Exactly solvable pieces for the spin-1 Heisenberg model on the frustrated bilayer J₁–J₂ square lattice, J = (2/3, 1/2, 1/2, 1, 1/2)

Spins 1 sit on the infinite frustrated bilayer J₁–J₂ square lattice. Its 2D cell has two sites (A1, A2), and A1(1,0) is A1 shifted by (1,0) cells. Each cell's 17 bonds form five symmetry classes:
class 1, J₁ = 2/3: A1–A1(1,0), A1–A1(0,1), A2–A2(1,0), A2–A2(0,1) (in a layer, making separate nets)
class 2, J₂ = 1/2: A1–A1(1,1), A1–A1(1,−1), A2–A2(1,1), A2–A2(1,−1) (in a layer, making separate nets)
class 3, J₃ = 1/2: A1–A2 (rungs, making dimers)
class 4, J₄ = 1: A1–A2(1,0), A1–A2(−1,0), A1–A2(0,1), A1–A2(0,−1) (diagonals between the layers, making separate nets)
class 5, J₅ = 1/2: A1–A2(1,1), A1–A2(1,−1), A1–A2(−1,1), A1–A2(−1,−1) (diagonals between the layers, making separate nets)
H = Σ J Sᵢ·Sⱼ counts each bond once, with ħ = 1. Bound the ground-state energy per site, e.

Decimal bounds are rounded outwards (lower ones down, upper ones up). Gaps and percentages come from the printed numbers.

Let cₖ be the mean of ⟨S·S⟩ over class k. The classes have 2, 2, 1/2, 2 and 2 bonds per site, so e = (4/3)c₁ + c₂ + (1/4)c₃ + 2c₄ + c₅. An operator inequality on a small piece, averaged over its symmetry copies, constrains c₁, c₂, c₃, c₄ and c₅ in any state. Minimizing e under such constraints gives a lower bound. A piece's sites are numbered as listed, and a sum of spins shares its letter with its quantum number.

Single bonds allow −2 ≤ c₁, c₂, c₃, c₄, c₅ ≤ 1, so e ≥ −67/6, with the optimum c = (−2, −2, −2, −2, −2).

Stars.
(a) On the nine-arm star {A1, A2, A2(1,0), A2(−1,0), A2(0,1), A2(0,−1), A2(1,1), A2(1,−1), A2(−1,1), A2(−1,−1)}, K = S₂+…+S₁₀ and T = S₁+K give S₁·K = (1/2)T(T+1) − (1/2)K(K+1) − 1, with minimum −10 at (K, T) = (9, 8) (next −9 at (8, 7), then −8 at (7, 6)). Its bonds 1–2 (class 3), 1–3, 1–4, 1–5, 1–6 (class 4) and 1–7, 1–8, 1–9, 1–10 (class 5) give c₃ + 4c₄ + 4c₅ ≥ −10, which the last optimum's −18 violates.
(b) On the twelve-arm star {A1, A1(1,0), A1(−1,0), A1(0,1), A1(0,−1), A2(1,0), A2(−1,0), A2(0,1), A2(0,−1), A1(1,1), A1(1,−1), A1(−1,1), A1(−1,−1)}, K = S₂+…+S₁₃ and T = S₁+K give S₁·K = (1/2)T(T+1) − (1/2)K(K+1) − 1, with minimum −13 at (K, T) = (12, 11) (next −12 at (11, 10), then −11 at (10, 9)). Its four class-1, four class-2 and four class-4 bonds give 4c₁ + 4c₂ + 4c₄ ≥ −13, which the last optimum's −24 violates.
(c) The twelve-arm star {A1, A1(1,0), A1(−1,0), A1(0,1), A1(0,−1), A2(1,0), A2(−1,0), A2(0,1), A2(0,−1), A2(1,1), A2(1,−1), A2(−1,1), A2(−1,−1)} has the levels of (b). Its four class-1, four class-4 and four class-5 bonds give 4c₁ + 4c₄ + 4c₅ ≥ −13, which the last optimum's −24 violates.
(d) On the 13-arm star {A1, A2, A1(1,0), A1(−1,0), A1(0,1), A1(0,−1), A2(1,0), A2(−1,0), A2(0,1), A2(0,−1), A1(1,1), A1(1,−1), A1(−1,1), A1(−1,−1)}, K = S₂+…+S₁₄ and T = S₁+K give S₁·K = (1/2)T(T+1) − (1/2)K(K+1) − 1, with minimum −14 at (K, T) = (13, 12) (next −13 at (12, 11), then −12 at (11, 10)). Its four class-1, four class-2, one class-3 and four class-4 bonds give 4c₁ + 4c₂ + c₃ + 4c₄ ≥ −14, which the last optimum's −26 violates.
By (a), (b), (c) and (d), e = (1/6)(c₃ + 4c₄ + 4c₅) + (1/6)(4c₁ + 4c₂ + 4c₄) + (1/12)(4c₁ + 4c₄ + 4c₅) + (1/12)(4c₁ + 4c₂ + c₃ + 4c₄) ≥ −5/3 − 13/6 − 13/12 − 7/6 = −73/12, now at c = (−1, −1, −1, −5/4, −1).

Simplices.
(e) On the tetrahedron {A1, A2(1,0), A2(0,−1), A1(1,−1)}, T = S₁+S₂+S₃+S₄ gives S₁·S₂ + S₁·S₃ + S₁·S₄ + S₂·S₃ + S₂·S₄ + S₃·S₄ = (1/2)T(T+1) − 4, with minimum −4 at T = 0 (next −3 at 1, then −1 at 2). Its bonds 1–4, 2–3 (class 2) and 1–2, 1–3, 2–4, 3–4 (class 4) give 2c₂ + 4c₄ ≥ −4, which the last optimum's −7 violates.
(f) On the 8-site simplex {A1, A2, A1(1,0), A1(0,−1), A2(1,0), A2(0,−1), A1(1,−1), A2(1,−1)}, T = S₁+…+S₈ gives (the sum of all pairs' products among S₁, S₂, S₃, S₄, S₅, S₆, S₇, S₈) = (1/2)T(T+1) − 8, with minimum −8 at T = 0 (next −7 at 1, then −5 at 2). Its eight class-1, four class-2, four class-3, eight class-4 and four class-5 bonds give 8c₁ + 4c₂ + 4c₃ + 8c₄ + 4c₅ ≥ −8, which the last optimum's −30 violates.
The new optimum also rests on a piece of an earlier kind.
(g) On the four-arm star {A1, A2(1,1), A2(1,−1), A2(−1,1), A2(−1,−1)}, K = S₂+S₃+S₄+S₅ and T = S₁+K give S₁·K = (1/2)T(T+1) − (1/2)K(K+1) − 1, with minimum −5 at (K, T) = (4, 3) (next −4 at (3, 2), then −3 at (2, 1)). Its four bonds of class 5 give 4c₅ ≥ −5, which the last optimum's −4 satisfies.
By c₃ ≤ 1, (g), (e) and (f), e = (5/12)(−c₃) + (1/12)(4c₅) + (1/6)(2c₂ + 4c₄) + (1/6)(8c₁ + 4c₂ + 4c₃ + 8c₄ + 4c₅) ≥ −5/12 − 5/12 − 2/3 − 4/3 = −17/6, now at c = (1/8, −1/4, 1, −7/8, −5/4).

Complete multipartite pieces gain nothing, as c = (1/8, −1/4, 1, −7/8, −5/4) still satisfies all 203 inequalities kept for these pieces, which aren't listed here.

Pieces with weighted inner bonds.
(h) On the 6-site piece {A1, A2(1,0), A2(0,1), A1(1,1), A2(0,−1), A1(1,−1)}, K = S₁+S₂, L = S₃+S₄, M = S₅+S₆, N = L+M and T = K+N give 5K·N + 6S₅·S₆ + 6S₃·S₄ + 6S₁·S₂ = (5/2)T(T+1) − (5/2)N(N+1) + 3M(M+1) + 3L(L+1) + (1/2)K(K+1) − 36, with minimum −36 at (K, L, M, N, T) = (0, 0, 0, 0, 0) and (2, 1, 1, 2, 0) (next −34 at (1, 0, 1, 1, 0) and (2, 1, 2, 3, 1)), up to swapping like groups of sites. Its four class-2 and seven class-4 bonds, counted with their weights, give 20c₂ + 38c₄ ≥ −36, which the last optimum's −153/4 violates.
(i) On the 9-site piece {A1, A2, A1(1,0), A1(1,1), A1(1,−1), A1(0,1), A2(1,1), A1(0,−1), A2(1,−1)}, K = S₁+S₂+S₃, L = S₆+S₇, M = S₈+S₉, N = S₄+S₅+L+M and T = K+N give 3K·N + 3S₈·S₉ + 3S₆·S₇ + 7(S₁·S₂ + S₁·S₃ + S₂·S₃) = (3/2)T(T+1) − (3/2)N(N+1) + (3/2)M(M+1) + (3/2)L(L+1) + 2K(K+1) − 33, with minimum −36 at (K, L, M, N, T) = (2, 1, 1, 4, 2), (2, 1, 2, 5, 3), (2, 2, 2, 6, 4) and (3, 2, 2, 6, 3) (next −35), up to swapping like groups of sites. Its five class-1, six class-2, one class-3, seven class-4 and four class-5 bonds, counted with their weights, give 19c₁ + 18c₂ + 7c₃ + 25c₄ + 12c₅ ≥ −36, which the last optimum's −32 satisfies.
(j) The 9-site piece {A1, A2, A1(1,0), A2(1,1), A2(1,−1), A2(0,1), A1(1,1), A2(0,−1), A1(1,−1)} has the levels of (i). Its five class-1, four class-2, one class-3, seven class-4 and six class-5 bonds, counted with their weights, give 19c₁ + 12c₂ + 7c₃ + 25c₄ + 18c₅ ≥ −36, which the last optimum's −38 violates.
By c₃ ≤ 1, (f), (h), (i) and (j), e = (565/1788)(−c₃) + (127/1788)(8c₁ + 4c₂ + 4c₃ + 8c₄ + 4c₅) + (5/447)(20c₂ + 38c₄) + (2/1341)(19c₁ + 18c₂ + 7c₃ + 25c₄ + 12c₅) + (52/1341)(19c₁ + 12c₂ + 7c₃ + 25c₄ + 18c₅) ≥ −565/1788 − 254/447 − 60/149 − 8/149 − 208/149 = −1631/596, now at c = (−3/149, −335/298, 1, −53/149, −335/298).

Trial states give upper bounds.
Put the whole cell up, reversing with each step along the second axis. Then 2 of 4, 4 of 4, 0 of 1, 2 of 4 and 4 of 4 bonds are antiparallel, so c = (0, −1, 1, 0, −1) and e ≤ −7/4 = −1.75.
On each antiparallel bond of class 1 or 4, with i up and j down, now apply exp(−2iθ SˣᵢSʸⱼ), and write s = sin θ, u = cos θ. These gates commute, and a partner of spin S shortens a site's mean spin by u^(2S). Summing 2S over a site's partners gives m = 8. With g = uᵐ⁻¹, a gated bond's ⟨S·S⟩ is multiplied by gᵢgⱼ + s(gᵢ + gⱼ), and any other's by u^(2S) for each partner that its ends don't share:
  c₁ = −(1/2)u¹⁴ + (1/2)u¹⁶ − su⁷
  c₂ = −u¹⁶
  c₃ = 1
  c₄ = −(1/2)u¹⁴ + (1/2)u¹⁶ − su⁷
  c₅ = −u¹⁶
At s = 0.11, c ≈ (−0.110967, −0.907202, 1, −0.110967, −0.907202) and e ≤ −1.9342.

Each row keeps the pieces above it, except in the last column. Gaps run from the exact fractions above to the −1.9342 of the gated state, relative to its magnitude.
pieces added | inequalities kept for these pieces (the strongest for each left side) | e ≥ | gap | e ≥ from these and single bonds
single bonds | 10 | −11.1667 | 477% | −11.1667
stars | 34 | −6.0834 | 215% | −6.0834
simplices | 21 | −2.8334 | 46% | −3.0834
complete multipartite pieces | 203 | −2.8334 | 46% | −4.4167
pieces with weighted inner bonds | 26355 | −2.7366 | 41% | −2.7366
The last column also rests on:
  4c₂ + 4c₄ ≥ −10, from equal weights on the complete bipartite graph of 2 + 4 sites {A1, A2(1,0), A2(0,1), A2(0,−1), A1(1,1), A1(1,−1)}
  4c₁ + c₃ + 4c₄ + 4c₅ ≥ −8, from equal weights on the complete multipartite graph of 1 + 1 + 2 + 2 sites {A1, A2, A1(1,0), A1(−1,0), A2(0,1), A2(0,−1)}
  4c₁ + 2c₂ + c₃ + 4c₄ + 2c₅ ≥ −8, from equal weights on the complete multipartite graph of 1 + 1 + 2 + 2 sites {A1, A2, A1(1,0), A2(−1,0), A1(0,1), A2(0,−1)}
  20c₁ + 10c₂ + 10c₃ + 20c₄ + 10c₅ ≥ −20, from weights 3 (3–4, 3–5, 3–6, 3–7, 3–8, 4–5, 4–6, 4–7, 4–8, 5–6, 5–7, 5–8, 6–7, 6–8, 7–8), 2 (1–3, 1–4, 1–5, 1–6, 1–7, 1–8, 2–3, 2–4, 2–5, 2–6, 2–7, 2–8) and 1 (1–2) on the 8-site simplex {A1, A1(1,1), A2, A1(1,0), A1(0,1), A2(1,0), A2(0,1), A2(1,1)}
  for simplices, e = (5/12)(−c₃) + (1/3)c₅ + (1/6)(2c₂ + 4c₄) + (1/6)(8c₁ + 4c₂ + 4c₃ + 8c₄ + 4c₅) ≥ −5/12 − 2/3 − 2/3 − 4/3 = −37/12
  for complete multipartite pieces, e = (1/12)(−c₃) + (1/6)(4c₂ + 4c₄) + (1/6)(4c₁ + c₃ + 4c₄ + 4c₅) + (1/6)(4c₁ + 2c₂ + c₃ + 4c₄ + 2c₅) ≥ −1/12 − 5/3 − 4/3 − 4/3 = −53/12
  for pieces with weighted inner bonds, e = (565/1788)(−c₃) + (5/447)(20c₂ + 38c₄) + (127/4470)(20c₁ + 10c₂ + 10c₃ + 20c₄ + 10c₅) + (2/1341)(19c₁ + 18c₂ + 7c₃ + 25c₄ + 12c₅) + (52/1341)(19c₁ + 12c₂ + 7c₃ + 25c₄ + 18c₅) ≥ −565/1788 − 60/149 − 254/447 − 8/149 − 208/149 = −1631/596
Of the inequalities kept in all rows together, 26599 aren't printed above, as no bound in the table needs them.

So −2.7366 ≤ e ≤ −1.9342. The gated state leaves slack 0 in c₃ ≤ 1, 2.9669 in (f), 13.6392 in (h), 10.9014 in (i) and 10.9014 in (j). Multiplied by 565/1788, 127/1788, 5/447, 2/1341 and 52/1341, that is 0%, 26%, 19%, 2% and 53% of the gap of 0.8024. With e ≤ −1.9342, single bonds and the lettered inequalities force c₁ ≥ −1.224; c₃ ≥ −0.977; c₄ ≥ −1.474; c₅ ≥ −1.250.